Inner projections for two electrons in a three-dimensional trap, with truncated Coulomb repulsion

Two electrons in ℝ³ have H = ½(p₁² + p₂² + r₁² + r₂²) + V in oscillator units, with V = 5/(2 + r) at distance r. E is the lowest level with relative angular momentum 3 (a triplet) and an unexcited centre of mass.

Bounds are rounded outwards (lower ones down, upper ones up). Gaps come from the printed numbers.

Write the state as f(r) times the free r³ exp(−r²/4). On f, H = 6 + K + V, and means ⟨…⟩ have the weight r⁸ exp(−r²/2). Here Krᵏ = k rᵏ − k(k + 7) rᵏ⁻², so Kr² = −18 + 2r² and Kr³ = −30r + 3r³. Its levels are 0, 2, 4, … ⟨Krᵏ⟩ = 0 and ⟨r⟩ = μ = (128/35)√(2/π) ≈ 2.917978 give ⟨r²⟩ = 9, ⟨r³⟩ = 10μ, ⟨r⁴⟩ = 99, ⟨r⁵⟩ = 120μ, ⟨r⁶⟩ = 1287 and ⟨r⁷⟩ = 1680μ.

Schwarz's inequality gives V ≥ |g⟩⟨g|/⟨g²/V⟩ for any g. Choosing g = (K − ε)f makes this weaker repulsion solvable: it lifts as many of K's levels above ε as the quadratic form G = ⟨fg⟩ + ⟨g²/V⟩ has negative directions. Try f = 1, with Kf = 0 and 1/V = (2 + r)/5:
⟨(2 + r)f²⟩ = ⟨2 + r⟩ = 2 + μ.
So G ≈ 0.98360ε² − ε, negative from 0 to 1.017. Hence E − 6 ≥ 1.016.

At ε = 1.026, one level must be lifted:
f = 1 + 0.037r² − 0.0034r³
g = −1.692 + 0.102r + 0.036038r² − 0.0067116r³
⟨fg⟩ ≈ ⟨−1.692 + 0.102r − 0.026566r² + 0.0028152r³ + 0.00098661r⁴ − 0.00037086r⁵ + 0.000022819r⁶⟩ ≈ −1.55413
⟨g²/V⟩ ≈ ⟨1.1451 + 0.43451r − 0.11365r² − 0.010284r³ + 0.0059846r⁴ − 0.00020758r⁵ − 0.000078731r⁶ + 9.0091×10⁻⁶r⁷⟩ ≈ 1.55268.
G ≈ −0.00145 < 0, so E − 6 ≥ 1.026. Bazley's projection on 1, 2, 4, 8 and 16 of K's eigenfunctions gives 1.016, 1.02604, 1.026971, 1.0270393 and 1.02704260.

Building f from the first n of 1, r², r³, …, with Rayleigh–Ritz in the same, encloses E − 6. Gaps are relative to V's shift of this level, about 1.03.
n | lower | upper | gap | time
2 | 1.0260 | 1.0274 | 0.14% | 9 ms
3 | 1.02694 | 1.02707 | 0.013% | 10 ms
4 | 1.027033 | 1.027044 | 0.0011% | 10 ms
6 | 1.02704258 | 1.02704274 | 1.6×10⁻⁵% | 20 ms
8 | 1.0270427211 | 1.0270427238 | 2.6×10⁻⁷% | 30 ms
So 7.0270427211 ≤ E ≤ 7.0270427238.